Pairing of 23 active electrons in shells of a cubic grain: quasi-spin bounds

Above eleven frozen levels, the model keeps five levels at ε = 0, 2, 3, 5, 6 (in model units), with room for 3, 6, 4, 6, 6 time-reversed pairs. Of the 23 electrons, one in level 4 stays unpaired (seniority 1), and its fixed energy 5 is left out. With p_j pairs in level j, and S₊ = Σ S_j₊ creating a pair in any state,
H = 4 p₂ + 6 p₃ + 10 p₄ + 12 p₅ − G S₊S₋, G = 0.4.
Bound the lowest energy E in this sector.

Bounds are rounded outwards (lower ones down, upper ones up), and the terms that go into them to the safe side. Gaps come from the printed numbers, unless stated otherwise.

Blocking leaves Ω = 3, 6, 4, 5, 6 places for 11 pairs. The levels are quasi-spins 3/2, 3, 2, 5/2, 3, with S_j₊S_j₋ = p_j(Ω_j − p_j + 1). The Fermi sea p = (3, 6, 2, 0, 0) gives E ≤ 36 − 0.4·(3·1 + 6·1 + 2·3) = 30. The total quasi-spin is ≤ 12, so its Casimir gives S₊S₋ ≤ 11·14 = 154 and E ≥ 36 − 0.4·154 = −25.6. The state φ that attains 154 fills each level to 11/24, and has energy (11/24)·170 − 61.6 ≤ 16.32.

Schur complement. The state φ draws 11 of 24 places without replacement, so its energy variance is (11·13/23)·[1604/24 − (170/24)²] ≤ 103.581. Orthogonal to φ the quasi-spin is ≤ 11, so S₊S₋ ≤ 10·13 and H ≥ 36 − 0.4·130 = −16. With φ's energy rounded down, the lower root of (16.316 − E)(−16 − E) = 103.581 gives E ≥ −18.94.

Cauchy–Schwarz. With weights w = 0.14, 0.27, 0.19, 0.2, 0.2 of sum 1, S₊S₋ ≤ Σ S_j₊S_j₋/w_j, so H ≥ Σ f_j(p_j) with convex f_j:
f₁ = −(0.4/0.14) p(4 − p), increments −8.57, −2.86, 2.86
f₂ = 4 p − (0.4/0.27) p(7 − p), increments −4.89, −1.93, 1.04, 4.00, 6.96, 9.93
f₃ = 6 p − (0.4/0.19) p(5 − p), increments −2.42, 1.79, 6.00, 10.21
f₄ = 10 p − (0.4/0.2) p(6 − p), increments 0, 4.00, 8.00, 12.00, 16.00
f₅ = 12 p − (0.4/0.2) p(7 − p), increments 0, 4.00, 8.00, 12.00, 16.00, 20.00
The 11 smallest increments end at 4.00 (next: 4.00) and give p = (3, 4, 2, 1, 1), so E ≥ −8.572 − 1.778 − 0.632 + 0 + 0 ≥ −10.99.

Two-level pieces. Write H as a sum of four pieces, each with one step of the spectrum and a share of G, so that E is at least the sum of their minima. With q pairs above level k, a piece is tridiagonal in q, for two quasi-spins that Perron–Frobenius makes maximal.
k | piece | quasi-spins | q | lowest ≥
1 | 4 q − 0.056 S₊S₋ | 3/2, 21/2 | 8 to 11 | 25.267
2 | 2 q − 0.092 S₊S₋ | 9/2, 15/2 | 2 to 11 | −3.078
3 | 4 q − 0.188 S₊S₋ | 13/2, 11/2 | 0 to 11 | −14.204
4 | 2 q − 0.064 S₊S₋ | 9, 3 | 0 to 6 | −6.874
Piece 1 has diagonal (25.56, 29.224, 33.112, 37.224) and off-diagonal −0.056·(√351, √480, √363). Shifted by −25.267, its pivots are 0.293, 0.200, 0.327, 8.5 > 0.
Piece 4 has diagonal (−5.632, −4.144, −2.4, −0.4, 1.856, 4.368, 7.136) and off-diagonal −0.064·(√528, 30, √1080, √1056, √840, √468). Shifted by 6.874, its pivots are 1.24, 0.989, 0.745, 0.540, 0.721, 6.47, 14 > 0.
Summing all four, E ≥ 1.11.

Barta. No off-diagonal element of H is positive, so E is at least the least local energy Hψ/ψ of any ψ > 0. With the amplitude Π x_j^p_j on each placement of the 11 pairs, Hψ/ψ = Σ 2ε_j p_j − G[11 + (Σ p_j/x_j)(Σ (Ω_j − p_j) x_j)]. For x = 1, 0.792, 0.6, 0.399, 0.372, the five lowest of the 582 fillings p and the highest are
(0, 0, 0, 5, 6): 122 − 0.4·(11 + 28.661·10.152) ≥ 1.21
(3, 0, 3, 5, 0): 68 − 0.4·(11 + 20.532·7.584) ≥ 1.31
(3, 4, 4, 0, 0): 40 − 0.4·(11 + 14.7172·5.811) ≥ 1.39
(3, 6, 2, 0, 0): 36 − 0.4·(11 + 13.91·5.427) ≥ 1.40
(3, 5, 3, 0, 0): 38 − 0.4·(11 + 14.314·5.619) ≥ 1.42
(0, 6, 0, 0, 5): 84 − 0.4·(11 + 21.017·7.767) ≥ 14.30
So E ≥ 1.21.

The projected BCS state (S₁₊ + 0.67 S₂₊ + 0.53 S₃₊ + 0.34 S₄₊ + 0.28 S₅₊)¹¹|blocked⟩/11! has a squared norm of about 1.73, the t¹¹ coefficient of (1 + t)³ (1 + 0.4489 t)⁶ (1 + 0.2809 t)⁴ (1 + 0.1156 t)⁵ (1 + 0.0784 t)⁶. It has ⟨p⟩ ≈ 2.40, 3.79, 2.05, 1.46, 1.30 and, from unrounded values, Σ 2ε_j⟨p_j⟩ ≤ 57.6821 and ⟨S₊S₋⟩ ≥ 129.5372, so E ≤ 57.6821 − 0.4·129.5372 ≤ 5.868. Barta's least and greatest local energies Hψ/ψ for a converged ψ > 0 (582 components, 30 ms) give 5.850 ≤ E ≤ 5.851, with ⟨p⟩ ≈ 2.39, 3.79, 2.06, 1.46, 1.29. That upper bound is a gain of 24.149 on the sea, of which this projected state misses 0.070%.

The column G = 0.4 gives the gap from each lower bound above to 5.851, as a share of that gain. The other two use their own gains, and retuned, unrounded bounds.
method | G = 0.1 | G = 0.4 | G = 1.6 | time
Casimir | 1678% | 130% | 21% | <1 ms
Schur | 1686% | 103% | 5.1% | <1 ms
Cauchy–Schwarz | 408% | 70% | 38% | 60 ms
two-level pieces | 257% | 20% | 0.86% | 50 ms
Barta | 246% | 19% | 0.89% | 50 ms